A rank-one comparison for the transverse-field Ising model on a bow tie

Each site has a spin ½ with Pauli matrices X, Y, Z, and a string is a product of these. Enclose the lowest eigenvalue E₀ of
  (a) H = Z₁Z₂ + 2Z₁Z₃ + Z₂Z₃ + Z₃Z₄ + Z₃Z₅ + 2Z₄Z₅ − 4X₁ − 4X₂ − 3X₃ − 4X₄ − 3X₅
  (b) H = −2Z₁Z₂ − Z₁Z₃ − Z₂Z₃ − Z₃Z₄ − Z₃Z₅ − 2Z₄Z₅ − 4X₁ − 4X₂ − 4X₃ − 4X₄ − 4X₅
  (c) H = Z₁Z₂ + Z₁Z₃ + Z₂Z₃ + Z₃Z₄ + Z₃Z₅ + Z₄Z₅ − 2X₁ − 2X₂ − 2X₃ − 2X₄ − 2X₅

Bounds, including intermediate ones, are rounded outwards (lower ones down, upper ones up). Percentages come from the rounded numbers as printed.

(a) Write H = T + V, with T the field. Flipping all spins changes neither. In the Z basis and in binary order from all up, with the first spin kept up, V = 8, 2, 2, 4, −2, −4, −4, 2, 4, −2, −2, 0, −2, −4, −4, 2. Adding the two minima gives E₀ ≥ −18 − 4 = −22.

By Perron–Frobenius the ground state is even under that flip, and an even excitation of T's ground state φ reverses at least two X's. In the even sector, T's lowest level is −18 and its next is Δ = 2(3 + 3) = 12 higher, so there T ≥ −6 − 12|φ⟩⟨φ|. With D = V + 12.86, this gives H + 18.86 ≥ D − Δ|φ⟩⟨φ|. As D is positive, the right side is nonnegative just when ⟨φ|D⁻¹|φ⟩ ≤ 1/Δ, and φ weights all configurations equally. Counting equal values of V together, 16⟨φ|D⁻¹|φ⟩ is
  4/8.86 + 4/10.86 + 1/12.86 + 4/14.86 + 2/16.86 + 1/20.86 ≤ 1.3333 ≤ 16/12,
which proves E₀ ≥ −18.86.

For an upper bound, take these blocks side by side (unnormalized, with Z = 1 on ↑):
  4|↑↑↑⟩ + 6|↑↑↓⟩ + 5|↑↓↑⟩ + 6|↑↓↓⟩ + 6|↓↑↑⟩ + 5|↓↑↓⟩ + 6|↓↓↑⟩ + 4|↓↓↓⟩ on sites 1, 2 and 3, with ⟨X₁⟩ = ⟨X₃⟩ = 108/113, ⟨X₂⟩ = 112/113, ⟨Z₃⟩ = 0, ⟨Z₁Z₂⟩ = ⟨Z₂Z₃⟩ = −9/113, ⟨Z₁Z₃⟩ = −31/113
  3|↑↑⟩ + 4|↑↓⟩ + 4|↓↑⟩ + 3|↓↓⟩ on sites 4 and 5, with ⟨X₄⟩ = ⟨X₅⟩ = 24/25, ⟨Z₄⟩ = ⟨Z₅⟩ = 0, ⟨Z₄Z₅⟩ = −7/25
A term's mean is the product of its parts' means in the blocks. This gives ⟨H⟩ = −9/113 + 2·(−31/113) − 9/113 + 2·(−7/25) − 4·(108/113) − 4·(112/113) − 3·(108/113) − 4·(24/25) − 3·(24/25) ≤ −18.6428.

Hence −18.86 ≤ E₀ ≤ −18.6428, a gap of 34% of the trial energy's depth below the lowest level of the field alone (at −18). Numerically (uncertified) E₀ ≈ −18.7435, so the lower bound has 54% of the slack.

(b) Now V = −8, −2, −2, −4, 0, 2, 2, −4, −2, 4, 4, 2, 2, 4, 4, −2. Adding the two minima gives E₀ ≥ −20 − 8 = −28.

In the even sector, T's lowest level is −20 and its next is Δ = 2(4 + 4) = 16 higher, so there T ≥ −4 − 16|φ⟩⟨φ|. With D = V + 16.88, this gives H + 20.88 ≥ D − Δ|φ⟩⟨φ|. Then 16⟨φ|D⁻¹|φ⟩ is
  1/8.88 + 2/12.88 + 4/14.88 + 1/16.88 + 4/18.88 + 4/20.88 ≤ 0.9994 ≤ 16/16,
which proves E₀ ≥ −20.88.

For an upper bound, take these blocks side by side:
  4|↑↑⟩ + 3|↑↓⟩ + 3|↓↑⟩ + 4|↓↓⟩ on sites 1 and 2, with ⟨X₁⟩ = ⟨X₂⟩ = 24/25, ⟨Z₁⟩ = ⟨Z₂⟩ = 0, ⟨Z₁Z₂⟩ = 7/25
  3|↑↑↑⟩ + 2|↑↑↓⟩ + 2|↑↓↑⟩ + 2|↑↓↓⟩ + 2|↓↑↑⟩ + 2|↓↑↓⟩ + 2|↓↓↑⟩ + 3|↓↓↓⟩ on sites 3, 4 and 5, with ⟨X₃⟩ = ⟨X₄⟩ = ⟨X₅⟩ = 20/21, ⟨Z₃⟩ = 0, ⟨Z₃Z₄⟩ = ⟨Z₃Z₅⟩ = ⟨Z₄Z₅⟩ = 5/21
This gives ⟨H⟩ = −2·(7/25) − 5/21 − 5/21 − 2·(5/21) − 4·(24/25) − 4·(24/25) − 4·(20/21) − 4·(20/21) − 4·(20/21) ≤ −20.6209.

Hence −20.88 ≤ E₀ ≤ −20.6209, a gap of 42% of the trial energy's depth below the lowest level of the field alone (at −20). Numerically E₀ ≈ −20.8445, so the upper bound has 86% of the slack.

(c) Now V = 6, 2, 2, 2, −2, −2, −2, 2, 2, −2, −2, −2, −2, −2, −2, 2. Adding the two minima gives E₀ ≥ −10 − 2 = −12.

In the even sector, T's lowest level is −10 and its next is Δ = 2(2 + 2) = 8 higher, so there T ≥ −2 − 8|φ⟩⟨φ|. With D = V + 8.6, this gives H + 10.6 ≥ D − Δ|φ⟩⟨φ|. Then 16⟨φ|D⁻¹|φ⟩ is
  9/6.6 + 6/10.6 + 1/14.6 ≤ 1.9982 ≤ 16/8,
which proves E₀ ≥ −10.6.

For an upper bound, take these blocks side by side:
  3|↑↑⟩ + 4|↑↓⟩ + 4|↓↑⟩ + 3|↓↓⟩ on sites 1 and 2, with ⟨X₁⟩ = ⟨X₂⟩ = 24/25, ⟨Z₁⟩ = ⟨Z₂⟩ = 0, ⟨Z₁Z₂⟩ = −7/25
  2|↑↑↑⟩ + 3|↑↑↓⟩ + 3|↑↓↑⟩ + 3|↑↓↓⟩ + 3|↓↑↑⟩ + 3|↓↑↓⟩ + 3|↓↓↑⟩ + 2|↓↓↓⟩ on sites 3, 4 and 5, with ⟨X₃⟩ = ⟨X₄⟩ = ⟨X₅⟩ = 30/31, ⟨Z₃⟩ = 0, ⟨Z₃Z₄⟩ = ⟨Z₃Z₅⟩ = ⟨Z₄Z₅⟩ = −5/31
This gives ⟨H⟩ = −7/25 − 5/31 − 5/31 − 5/31 − 2·(24/25) − 2·(24/25) − 2·(30/31) − 2·(30/31) − 2·(30/31) = −8068/775 ≤ −10.4103.

Hence −10.6 ≤ E₀ ≤ −10.4103, a gap of 46% of the trial energy's depth below the lowest level of the field alone (at −10). Numerically E₀ ≈ −10.5879, so the upper bound has 94% of the slack.